Moment hierarchy for the spin-1/2 anisotropic XY model on the frustrated bilayer dice lattice, J = (1, 1, 1, 1), η = 0.5

Spins 1/2 with Pauli matrices X, Y, Z sit on the infinite frustrated bilayer dice lattice. Its 2D cell has six sites (A1, A2, B1 to B4), and B1(−1,0) is B1 shifted by (−1,0) cells. Each cell's 27 bonds form four symmetry classes:
class 1, J₁ = 1: A1–B1, A1–B1(−1,0), A1–B1(−1,1), A1–B2, A1–B2(−1,0), A1–B2(0,−1), A2–B3, A2–B3(−1,0), A2–B3(0,−1), A2–B4, A2–B4(−1,0), A2–B4(−1,1) (in a layer, making separate nets)
class 2, J₂ = 1: B1–B4, B2–B3 (rungs, making dimers)
class 3, J₃ = 1: A1–A2 (rungs, making dimers)
class 4, J₄ = 1: A1–B3, A1–B3(−1,0), A1–B3(0,−1), A1–B4, A1–B4(−1,0), A1–B4(−1,1), A2–B1, A2–B1(−1,0), A2–B1(−1,1), A2–B2, A2–B2(−1,0), A2–B2(0,−1) (diagonals between the layers, making separate nets)
H = Σ J (XᵢXⱼ + η YᵢYⱼ) counts each bond once, with η = 0.5. Bound the ground-state energy per site, e.

Bounds and proved ranges are rounded outwards (lower ends down, upper ends up). Gaps and percentages come from the printed numbers.

Let x₁, x₂, x₃, x₄ be the means of ⟨XX⟩ over each class and y₁, y₂, y₃, y₄ those of ⟨YY⟩ over each class. Then e = 2x₁ + (1/3)x₂ + (1/6)x₃ + 2x₄ + y₁ + (1/6)y₂ + (1/12)y₃ + y₄. Squares give a first bound. Products are symmetrized, so that anticommuting strings cancel, and a string outside H is bounded by ±1.
Call A1 site 0 and B1, B2, B1(−1,0), B2(−1,0), B2(0,−1), B1(−1,1), A2, B3, B4, B3(−1,0), B3(0,−1), B4(−1,0), B4(−1,1) sites 1 to 13, with T₁ = X₀X₁+X₀X₂+X₀X₃+X₀X₄+X₀X₅+X₀X₆, T₂ = X₀X₇, T₃ = X₀X₈+X₀X₉+X₀X₁₀+X₀X₁₁+X₀X₁₂+X₀X₁₃, T₄ = Y₀Y₁+Y₀Y₂+Y₀Y₃+Y₀Y₄+Y₀Y₅+Y₀Y₆, T₅ = Y₀Y₇ and T₆ = Y₀Y₈+Y₀Y₉+Y₀Y₁₀+Y₀Y₁₁+Y₀Y₁₂+Y₀Y₁₃. For V = 7.53 + 0.61 T₁ + T₂ + 0.61 T₃ + 0.33 T₄ + 0.52 T₅ + 0.33 T₆,
  0 ≤ V² = 56.7009 + 9.1866 T₁ + 15.06 T₂ + 9.1866 T₃ + 4.9698 T₄ + 7.8312 T₅ + 4.9698 T₆ + 0.3721 T₁² + 1.22 T₁T₂ + 0.7442 T₁T₃ + 0.4026 T₁T₄ + 0.6344 T₁T₅ + 0.4026 T₁T₆ + T₂² + 1.22 T₂T₃ + 0.66 T₂T₄ + 1.04 T₂T₅ + 0.66 T₂T₆ + 0.3721 T₃² + 0.4026 T₃T₄ + 0.6344 T₃T₅ + 0.4026 T₃T₆ + 0.1089 T₄² + 0.3432 T₄T₅ + 0.2178 T₄T₆ + 0.2704 T₅² + 0.3432 T₅T₆ + 0.1089 T₆².
On average T₁ = 6x₁, T₂ = x₃, T₃ = 6x₄, T₄ = 6y₁, T₅ = y₃, T₆ = 6y₄, T₁² ≤ 36, T₁T₂ = 6x₄, T₁T₃ ≤ 30 + 6x₂, T₁T₄ ≤ 6, T₁T₅ = 0, T₁T₆ = 0, T₂² = 1, T₂T₃ = 6x₁, T₂T₄ = 0, T₂T₅ ≤ 1, T₂T₆ = 0, T₃² ≤ 36, T₃T₄ = 0, T₃T₅ = 0, T₃T₆ ≤ 6, T₄² ≤ 36, T₄T₅ = 6y₄, T₄T₆ ≤ 30 + 6y₂, T₅² = 1, T₅T₆ = 6y₁ and T₆² ≤ 36, so 62.4396 x₁ + 4.4652 x₂ + 15.06 x₃ + 62.4396 x₄ + 31.878 y₁ + 1.3068 y₂ + 7.8312 y₃ + 31.878 y₄ ≥ −127.3345.
Call B1 site 0 and A1, A1(1,0), A1(1,−1), B4, A2, A2(1,0), A2(1,−1) sites 1 to 7, with T₁ = X₀X₁+X₀X₂+X₀X₃, T₂ = X₀X₄, T₃ = X₀X₅+X₀X₆+X₀X₇, T₄ = Y₀Y₁+Y₀Y₂+Y₀Y₃, T₅ = Y₀Y₄ and T₆ = Y₀Y₅+Y₀Y₆+Y₀Y₇. For V = 6.08 + T₁ + 0.87 T₂ + T₃ + 0.53 T₄ + 0.42 T₅ + 0.53 T₆,
  0 ≤ V² = 36.9664 + 12.16 T₁ + 10.5792 T₂ + 12.16 T₃ + 6.4448 T₄ + 5.1072 T₅ + 6.4448 T₆ + T₁² + 1.74 T₁T₂ + 2T₁T₃ + 1.06 T₁T₄ + 0.84 T₁T₅ + 1.06 T₁T₆ + 0.7569 T₂² + 1.74 T₂T₃ + 0.9222 T₂T₄ + 0.7308 T₂T₅ + 0.9222 T₂T₆ + T₃² + 1.06 T₃T₄ + 0.84 T₃T₅ + 1.06 T₃T₆ + 0.2809 T₄² + 0.4452 T₄T₅ + 0.5618 T₄T₆ + 0.1764 T₅² + 0.4452 T₅T₆ + 0.2809 T₆².
On average T₁ = 3x₁, T₂ = x₂, T₃ = 3x₄, T₄ = 3y₁, T₅ = y₂, T₆ = 3y₄, T₁² ≤ 9, T₁T₂ = 3x₄, T₁T₃ ≤ 6 + 3x₃, T₁T₄ ≤ 3, T₁T₅ = 0, T₁T₆ = 0, T₂² = 1, T₂T₃ = 3x₁, T₂T₄ = 0, T₂T₅ ≤ 1, T₂T₆ = 0, T₃² ≤ 9, T₃T₄ = 0, T₃T₅ = 0, T₃T₆ ≤ 3, T₄² ≤ 9, T₄T₅ = 3y₄, T₄T₆ ≤ 6 + 3y₃, T₅² = 1, T₅T₆ = 3y₁ and T₆² ≤ 9, so 41.7 x₁ + 10.5792 x₂ + 6x₃ + 41.7 x₄ + 20.67 y₁ + 5.1072 y₂ + 1.6854 y₃ + 20.67 y₄ ≥ −83.4175.
Multiplying by 0.01224 and 0.0295 and adding gives e ≥ −4.0194 + R, with the remainder R = 0.00559 x₁ − 0.03341 x₂ − 0.19467 x₃ + 0.00559 x₄ + 0.00005 y₁ + 0.00001 y₂ − 0.06224 y₃ + 0.00005 y₄ (rounded away from zero). Since x₁ ≥ −1, x₂ ≤ 1, x₃ ≤ 1, x₄ ≥ −1, y₁ ≥ −1, y₂ ≥ −1, y₃ ≤ 1 and y₄ ≥ −1, R ≥ −0.30161. So e ≥ −4.3211.

Any state bounds e from above. These repeat a unit along the given cell vectors, perhaps with commuting or disjoint gates on top, so that interval arithmetic can evaluate them on the infinite lattice.
optimized unit | repeated by | e ≤
six unentangled spins | (1,0) (0,1) | −3.5 + 10⁻⁶
six spins with 27 commuting gates exp(−iθSᶻSᶻ), one a bond, in local axes | (1,0) (0,1) | −3.5368
one 16-site and one 2-site cluster | (1,1) (1,−2) | −3.5227
one 16-site and one 2-site cluster joined by four 4-site gates | (1,1) (1,−2) | −3.5289

The matrix ⟨P†Q⟩ over any list of operators is positive semidefinite in every state. A ground state averaged over symmetries keeps its energy, so entries can be equated under translations and 24 point operations, and many vanish or coincide by spin symmetries and time reversal. Optimizing over the remaining entries, or moments, is a semidefinite program, whose dual certificate is verified in interval arithmetic. Lists are centred on A1 and B1, with 1 included, and reach is the sum of an operator's sites' distances from the centre, in bonds. For example, with A1, B1, A2, B3 as sites 0 to 3, the matrix's real part includes
P \ Q | X₀ | X₁ | X₂ | iZ₀Y₂ | iZ₀Y₃
X₀ | 1 | x₁ | x₃ | y₃ | y₄
X₁ | x₁ | 1 | x₄ | 0 | 0
X₂ | x₃ | x₄ | 1 | −⟨Z₀Z₂⟩ | 0
iZ₀Y₂ | y₃ | 0 | −⟨Z₀Z₂⟩ | 1 | y₁
iZ₀Y₃ | y₄ | 0 | 0 | y₁ | 1

rung | operators added (how many at each centre) | moments | e ≥ | relative gap to −3.5368 | seconds
1 | X, Y, Z to reach 1 (42+24); H's own bond strings to reach 1 (26+14) | 36 | −3.6989 | 4.6% | <0.1
2 | X, Y, Z to reach 4 (258+294); H's own bond strings to reach 4 (170+176) | 865 | −3.6985 | 4.6% | 2
3 | other Pauli strings on bonds to reach 2 (217+112) | 1334 | −3.5412 | 0.12% | 5
4 | X, Y, Z to reach 6 (546+600); other Pauli strings on bonds to reach 4 (595+616) | 3603 | −3.5408 | 0.11% | 36

Starting from rung 3's −3.5412, each group of operators is either dropped or extended by one shell, and the extensions' gains were used to choose rung 4:
operators | e ≥ if dropped | next reach (how many) | moments | e ≥ if extended
X, Y, Z | −3.5511 | 5 (438+384) | 1436 | −3.5410
H's own bond strings | −3.5412 | 5 (362+344) | 2402 | −3.5412
other Pauli strings on bonds | −3.6985 | 3 (553+532) | 3041 | −3.5411
Dropping other Pauli strings on bonds costs most, 0.1573 or 3575% of that rung's gap.

Rung 4 raises the −4.3211 worked out above to −3.5408, with a separate certificate that isn't printed. So −3.5408 ≤ e ≤ −3.5368, which is 0.0368 to 0.0408 below the unentangled state's −3.5. Minimizing and maximizing a mean under rung 3 and e ≤ −3.5368 bounds it too.
symmetry-averaged mean | rung 4, uncertified | best trial state | proved range
x₁ | −0.988 | −0.990 | −0.995 to −0.977
x₂ | 0.991 | 0.993 | 0.977 to 0.997
x₃ | 0.984 | 0.987 | not run
x₄ | −0.988 | −0.990 | not run
y₁ | −0.038 | −0.033 | not run
y₂ | −0.034 | −0.030 | not run
y₃ | −0.004 | −0.007 | not run
y₄ | −0.038 | −0.033 | −0.060 to −0.019
XX on A1–A1(1,0) (2 steps) | 0.984 | not run | 0.968 to 0.994
XX on A1–A2(1,0) (2 steps) | 0.984 | not run | 0.968 to 0.994
XX on A1–B1(0,1) (3 steps) | −0.986 | not run | −0.995 to −0.973
XX on A1–B4(0,1) (3 steps) | −0.986 | not run | not run
XX on A1–A1(1,1) (4 steps) | 0.983 | not run | not run

At other values of η, rung 3 and a state with commuting gates, its repeating unit and angles chosen afresh for each row, give these bounds, beside some of the rung's uncertified means:
η | e ≥ | e ≤ | relative gap | y₁ | y₂ | y₃ | y₄ | XX on A1–A1(1,0)
−0.1 | −3.5017 | −3.5016 | 0.0029% | 0.01 | 0.01 | 0.004 | 0.01 | 1.00
0.1 | −3.5017 | −3.5015 | 0.0057% | −0.01 | −0.01 | −0.003 | −0.01 | 1.00
0.3 | −3.5148 | −3.5136 | 0.034% | −0.02 | −0.03 | −0.01 | −0.02 | 0.99
0.7 | −3.5835 | −3.5699 | 0.38% | −0.06 | −0.03 | 0.01 | −0.06 | 0.96
0.9 | −3.6552 | −3.6123 | 1.2% | −0.14 | 0.03 | 0.08 | −0.14 | 0.89
1.3 | −4.6843 | −4.6587 | 0.55% | −0.96 | 0.96 | 0.95 | −0.96 | 0.03